Covering a molecule with small reduced density matrices: two B–C σ bonds and two C–H σ bonds of the molecule B1CC1

The molecule C₂H₅B (SMILES B1CC1, with its heavy atoms numbered from the left). Bond lengths in Å: B–C2, B–C3 1.53; C2–H6, C3–H8 1.08. We keep 8 electrons in 8 localized RHF/6-31G orbitals, and freeze the other 14. Filled in the mean field: 1 = σ(C2–H6), 2 = σ(C3–H8), 3 = σ(B–C2), 4 = σ(B–C3). Empty: 5 = σ*(B–C2), 6 = σ*(B–C3), 7 = σ*(C2–H6), 8 = σ*(C3–H8).

H = Σ h_pq E_pq + ½ Σ (pq|rs)(E_pq E_rs − δ_qr E_ps), where E_pq = a_p†a_q + b_p†b_q, and a and b annihilate up and down electrons. Our bounds are for this finite model, defined by these rounded integrals, with h_pq = h_qp, (pq|rs) = (qp|rs) = (rs|pq) and all others zero. Repulsion integrals under 15 were replaced by their mean field. All energies are in millihartree.
h11 = −3101, h22 = −3101, h33 = −3170, h44 = −3170, h55 = −2378, h66 = −2378, h77 = −2211, h88 = −2211, h12 = −30, h13 = −125, h14 = 16, h15 = 52, h17 = −287, h18 = 18, h23 = 16, h24 = −125, h26 = 52, h27 = 18, h28 = −287, h34 = −142, h35 = 149, h36 = −62, h37 = −43, h45 = −62, h46 = 149, h48 = −43, h56 = 44, h57 = 48, h58 = 13, h67 = 13, h68 = 48, h78 = −71
(11|11) = 676, (11|22) = 239, (11|33) = 408, (11|44) = 247, (11|55) = 393, (11|66) = 253, (11|77) = 636, (11|88) = 235, (22|22) = 676, (22|33) = 247, (22|44) = 408, (22|55) = 253, (22|66) = 393, (22|77) = 235, (22|88) = 636, (33|33) = 614, (33|44) = 346, (33|55) = 556, (33|66) = 370, (33|77) = 412, (33|88) = 247, (44|44) = 614, (44|55) = 370, (44|66) = 556, (44|77) = 247, (44|88) = 412, (55|55) = 548, (55|66) = 395, (55|77) = 400, (55|88) = 253, (66|66) = 548, (66|77) = 253, (66|88) = 400, (77|77) = 647, (77|88) = 232, (88|88) = 647
(13|13) = 22, (15|15) = 19, (17|17) = 157, (24|24) = 22, (26|26) = 19, (28|28) = 157, (35|35) = 129, (37|37) = 20, (46|46) = 129, (48|48) = 20, (56|56) = 20, (57|57) = 19, (68|68) = 19
(11|13) = 19, (11|18) = −18, (11|28) = 22, (11|35) = −103, (11|36) = 15, (11|37) = 21, (22|17) = 22, (22|24) = 19, (22|27) = −18, (22|45) = 15, (22|46) = −103, (22|48) = 21, (33|13) = 20, (33|15) = −26, (33|17) = 94, (33|28) = 37, (33|35) = −41, (33|36) = 31, (33|46) = 40, (33|56) = 25, (44|17) = 37, (44|24) = 20, (44|26) = −26, (44|28) = 94, (44|35) = 40, (44|45) = 31, (44|46) = −41, (44|56) = 25, (55|15) = −19, (55|17) = 94, (55|28) = 39, (55|35) = −23, (55|36) = 24, (55|46) = 52, (55|56) = 24, (66|17) = 39, (66|26) = −19, (66|28) = 94, (66|35) = 52, (66|45) = 24, (66|46) = −23, (66|56) = 24, (77|18) = −16, (77|28) = 23, (77|35) = −110, (77|36) = 16, (77|37) = 15, (77|56) = 15, (88|17) = 23, (88|27) = −16, (88|45) = 16, (88|46) = −110, (88|48) = 15, (88|56) = 15
(13|15) = −16, (13|37) = 18, (13|57) = −15, (15|57) = 16, (17|35) = −42, (24|26) = −16, (24|48) = 18, (24|68) = −15, (26|68) = 16, (28|46) = −42, (35|46) = 35, (37|57) = −17, (48|68) = −17

We want to raise a lower bound on the energy E of the lowest singlet by treating small clusters of orbitals exactly. Which clusters should they be, and how much does it matter that they agree where they overlap? The variational 2-RDM (two-electron reduced density matrix) lower bound, or bootstrap, is a semidefinite program. Its unknowns are the one- and two-body moments (expectation values), and it minimizes ⟨H⟩ under conditions that the true state meets. The moments that it finds, the minimizer, need not be those of any state. They can be taken real, and averaged over spin rotations. We start with the sum rules ⟨N⟩ = 8, ⟨E_pq N⟩ = 8⟨E_pq⟩ and ⟨S²⟩ = 0, and with ⟨O†O⟩ ≥ 0 for every O that removes two electrons (the P condition), adds two (Q) or moves one (G). At each step we try several further conditions, and keep the cheapest that gains at least half as much as the best.

For orbital 1, say, α1 = a1†a1, β1 = b1†b1, α1′ = 1 − α1, n1 = E11, m1 = 2 − n1, S1 is its spin, and s1 and d1 project on single and double occupation. A configuration lists the number of electrons in each orbital. The upper bound comes from a trial state, here the lowest singlet eigenvector, at −15070.111. Its main configurations, with their weights rounded down, are 22220000 96.6%, 02220020 0.74%, 20220002 0.74%, 22022000 0.63%, 22200200 0.63%, 12121010 0.14%. Numbers are computed in floating point unless they are called proved. Proved bounds are rounded outwards. Unproved energies and gains can be off by 1 in their last digit, as we round them so that they add up. Working uses the printed numbers, an expectation value given without working uses the unrounded moments, and a 0 may be a small number rounded.

Step 1. P, Q and G give −15072.340, which leaves a gap of 2.229. We show a few of the moments, rounded, in units of 10⁻⁴. We mostly pick ones that differ a lot from the trial state's, or that a test below depends on.
moment | meaning | trial state | minimizer
d8 | σ*(C3–H8) doubly occupied | 78 | 84
n5n8 | electrons in σ*(B–C2) times electrons in σ*(C3–H8) | 3 | 192
n6n7 | electrons in σ*(B–C3) times electrons in σ*(C2–H6) | 3 | 192
S4·S8 | spin correlation of σ(B–C3) and σ*(C3–H8) | 1 | 10
S6·S8 | spin correlation of σ*(B–C3) and σ*(C3–H8) | −1 | −11
E65 | an electron from σ*(B–C2) to σ*(B–C3) | −35 | −47
E53² | a pair from σ(B–C2) to σ*(B–C2) | −1606 | −1652
Against the trial state, the minimizer changes the terms of H that move no electrons by +3.89. Among the others, it saves most on moving an electron from σ*(B–C2) to σ*(B–C3) (−0.91), then a pair from σ(B–C2) to σ*(B–C2) (−0.60), then a pair from σ(B–C3) to σ*(B–C3) (−0.60).
With K = n5 + n6 + n7 + n8 electrons excited, ⟨K(K − 1)⟩/⟨K⟩ would be 1 for double excitations alone. It is 1.05 in the trial state and 2.74 in the minimizer, whose excitations come in larger bunches.

Erdahl's T1 condition is ⟨O†O + OO†⟩ ≥ 0 for any sum O of products of three annihilators. The three-body terms cancel. T2 is like T1, but for products of a creator followed by two annihilators. The negative eigenvalues of the whole T1 matrix, over spin orbitals, add up to −1885 in those units, with most weight on products of the orbitals 137 (4%), 248 (4%), 357 (3%) and 468 (3%). Those of T2 add up to −9497, led by 7†17 (1%), 8†28 (1%), 3†25 (1%) and 4†16 (1%).

To find the numbered tests, we scan thousands of simple inequalities at the minimizer, and pick a few that it breaks, favouring short ones with a large estimated gain.

(1) The spin of σ*(C3–H8) can't pair fully with σ(C3–H8) and σ*(B–C3) at once. They have spin j ≤ 1, and its product with a spin ½ is at least −(j + 1)/2. So S8·(S2 + S6) ≥ −s8.
⟨s8 + S2·S8 + S6·S8⟩ = 15 + (−9) + (−11) = −5, which is impossible. The trial state gives 3.5.

(2) The spin of σ(B–C3) can couple to σ*(C3–H8) only while that holds one electron, and S4·S8 is −¾ in a singlet and ¼ in a triplet. So S4·S8 ≤ ¼ s8.
⟨¼ s8 − S4·S8⟩ = ¼(15) − 10 = −6.25, which is impossible. The trial state gives 3.1.

We can ask that a few orbitals have a positive reduced density matrix, with only the electron numbers and spins that the other orbitals can complete. Its higher moments are new unknowns, shared with any other condition on those orbitals.
A condition's cost is its number of Lagrange multipliers: one for an equation or inequality, and r(r + 1)/2 for each spin block with r rows, which makes 6304 for P, Q and G. Its least eigenvalue is that of its matrix at the current minimizer, in the moments' units, with a row for each distinct product of operators. Its gain is the rise in the bound when we add it and solve again. A density matrix has a row for each allowed state. Higher moments are chosen to make the least eigenvalue as large as possible, even where kept conditions share them.
We rank the small sets of orbitals by an estimate of their gain, and try the leading ones and a few others.
condition | cost | least eigenvalue | gain
density matrix of {4,8} | 15 | −3.3 | 0.018
density matrix of {1,3,7} | 105 | −1.2 | 0.411
density matrix of {1,5,7} | 105 | −1.4 | 0.392
density matrix of {1,5,8} | 105 | −0.86 | 0.020
density matrix of {2,6,8} | 105 | −1.4 | 0.392
We keep the density matrix of {1,3,7}, and the gap falls to 1.818.

T2′ extends T2 by letting each of its two squares add its own single annihilators, on any of the same orbitals, to O. Braces limit O to some orbitals. Doublet or quartet limits O to that spin. Occupation probabilities are only the diagonal of a density matrix: each pattern of up and down electrons on the orbitals gets a nonnegative probability. Three-positivity is ⟨O†O⟩ ≥ 0 for every O with terms of degree one and three, with the three-body moments as new unknowns.
How much of that density matrix was needed? Each of these follows from it, and is tried in its place.
condition | cost | least eigenvalue | gain | part of its gain
occupation probabilities of {1,3,7} | 36 | −0.12 | 0.005 | 1%
T1 on {1,3,7} | 37 | −8.9 | 0.239 | 58%
quartet T2 on {1,3,7} | 45 | −5.0 | 0.059 | 14%
density matrices of {1,3}, {1,7} and {3,7} | 45 | −3.3 | 0.018 | 4%
T2′ on {1,3,7} | 606 | −13 | 0.316 | 77%
T1 on {1,3,7} plus T2′ on {1,3,7} | 643 | – | 0.324 | 79%
three-positivity on {1,3,7} | 1094 | −23 | 0.398 | 97%

Step 2.
moment | meaning | trial state | minimizer
m1m4 | holes in σ(C2–H6) times holes in σ(B–C3) | 3 | 203
m4n7 | holes in σ(B–C3) times electrons in σ*(C2–H6) | 3 | 206
n6n8 | electrons in σ*(B–C3) times electrons in σ*(C3–H8) | 17 | 99
S2·S6 | spin correlation of σ(C3–H8) and σ*(B–C3) | 1 | 10
E65 | an electron from σ*(B–C2) to σ*(B–C3) | −35 | −46
⟨K(K − 1)⟩/⟨K⟩ is 2.66, against 1.05 in the trial state.

(3) W = S2·S8 − 2 S2·S6 vanishes unless σ(C3–H8) has an unpaired electron. If only orbital 8 has one too, W ≥ −¾, and if only 6 has, W ≥ −½. If both have, W is −¼ in the quartet and ¼ ± ½√7 in the doublets. So, rounding down, W ≥ −(9/8) s2.
⟨(9/8) s2 + S2·S8 − 2 S2·S6⟩ = (9/8)(14) + (−9) − 2(10) = −13.25, which is impossible. The trial state gives 5.8.

(4) This tests the amplitude for moving a pair from σ*(B–C3) to σ*(C3–H8) with the T2 operators u = b6†a2a8 and v = b8†a2a6, writing (u,v) for ⟨u†v + vu†⟩.
(u,u) = ⟨α2β6′α8 + α2′β6α8′⟩ = ⟨α8 + α2′β6 − α2′α8 − β6α8⟩ = 92 + 27 − 90 − 28 = 1
(v,v) = ⟨α2α6β8′ + α2′α6′β8⟩ = ⟨α6 − α2′α6 + α2′β8 − α6β8⟩ = 90 − 21 + 84 − 28 = 125
(u,v) = ⟨−a8†b8†b6a6⟩ = −31
For O = 4u + v, (O,O) = 16(1) + 125 + 8(−31) = −107, which is impossible. The trial state gives 70.

An independent density matrix keeps its higher moments to itself, which matters only if it has two or more orbitals in common with another.
condition | cost | least eigenvalue | gain if independent | gain
density matrix of {1,5,7} | 105 | −0.22 | 0.067 | 0.073
density matrix of {2,4,8} | 105 | −1.2 | – | 0.359
density matrix of {2,5,7} | 105 | 0.06 | – | 0.000
density matrix of {2,6,8} | 105 | −1.4 | – | 0.349
density matrix of {4,6,8} | 105 | −0.88 | – | 0.129
We keep the density matrix of {2,4,8}, and the gap falls to 1.459.

Step 3. The unit is now 10⁻⁵.
moment | meaning | trial state | minimizer
m1n6 | holes in σ(C2–H6) times electrons in σ*(B–C3) | 32 | 2184
m2n5 | holes in σ(C3–H8) times electrons in σ*(B–C2) | 32 | 2184
m2n7 | holes in σ(C3–H8) times electrons in σ*(C2–H6) | 34 | 504
m2n8 | holes in σ(C3–H8) times electrons in σ*(C3–H8) | 3243 | 3380
E65 | an electron from σ*(B–C2) to σ*(B–C3) | −349 | −461
⟨K(K − 1)⟩/⟨K⟩ is 2.64, against 1.05 in the trial state.

The negative eigenvalues of T1 add up to −16295, led by 137 (4%), 248 (4%), 166 (3%) and 255 (3%). Those of T2 add up to −80822, led by 5†38 (2%), 6†47 (2%), 7†16 (2%) and 8†25 (2%).

(5) X = α7 + α8 − α2′ takes integer values, so X(X − 1) ≥ 0.
⟨½X(X − 1)⟩ = ⟨α2′ − α2′α7 − α2′α8 + α7α8⟩ = 903 − 137 − 882 + 82 = −34, which is impossible. The trial state gives 10.5.

condition | cost | least eigenvalue | gain if independent | gain
density matrix of {1,2,8} | 105 | −3.9 | 0.009 | 0.013
density matrix of {1,6,7} | 105 | −38 | 0.081 | 0.084
density matrix of {2,3,8} | 105 | −37 | 0.081 | 0.083
density matrix of {2,5,8} | 105 | −38 | 0.081 | 0.084
density matrix of {2,6,8} | 105 | −2.9 | 0.086 | 0.092
density matrix of {2,7,8} | 105 | −4.2 | 0.035 | 0.061
density matrix of {4,6,8} | 105 | −2.4 | 0.023 | 0.098
We keep the density matrix of {4,6,8}, and the gap falls to 1.361.

Step 4. The unit is now 10⁻⁴.
moment | meaning | trial state | minimizer
m2n5 | holes in σ(C3–H8) times electrons in σ*(B–C2) | 3 | 238
m3n8 | holes in σ(B–C2) times electrons in σ*(C3–H8) | 3 | 240
n5n8 | electrons in σ*(B–C2) times electrons in σ*(C3–H8) | 3 | 244
E65 | an electron from σ*(B–C2) to σ*(B–C3) | −35 | −49
E64² | a pair from σ(B–C3) to σ*(B–C3) | −1606 | −1650
Against the trial state, the minimizer changes the terms of H that move no electrons by +3.59. Among the others, it saves most on moving an electron from σ*(B–C2) to σ*(B–C3) (−0.75), then a pair from σ(B–C3) to σ*(B–C3) (−0.57), then a pair from σ(B–C2) to σ*(B–C2) (−0.57).
⟨K(K − 1)⟩/⟨K⟩ is 2.64, against 1.05 in the trial state.

condition | cost | least eigenvalue | gain if independent | gain
density matrix of {1,6,7} | 105 | −3.8 | 0.079 | 0.082
density matrix of {2,3,8} | 105 | −4.5 | 0.051 | 0.054
density matrix of {2,5,8} | 105 | −4.6 | 0.051 | 0.052
density matrix of {2,6,8} | 105 | −0.11 | 0.031 | 0.051
density matrix of {3,6,7} | 105 | 0.24 | 0.000 | 0.000
We keep the density matrix of {1,6,7}, and the gap falls to 1.279.

In one more step we solve with 4 conditions, but the one that we would keep narrows the gap by only 4%. We stop without it.

These four additions cost 420. Leaving out each addition in turn would lose 0.361, 0.339, 0.096 and 0.082. For comparison, P, Q and G would leave 0.697 with all of T1 at a cost of 15792, or 0.041 with all of T2′ at a cost of 164856.

For the conditions that we kept, the Lagrange multipliers write H as a constant plus terms with nonnegative expectation values (a sum-of-squares certificate, too long to print). Rounding them and the trial state, checking in exact arithmetic and rounding the result outwards proves −15071.390 ≤ E ≤ −15070.110.
Evaluating the certificate in the trial state shows where the remaining gap is, rounded so as to add up: 0.099 in P, 0.122 in Q, 0.868 in G, 0.055 in the density matrix of {1,3,7}, 0.048 in the density matrix of {2,4,8}, 0.048 in the density matrix of {4,6,8} and 0.039 in the density matrix of {1,6,7}.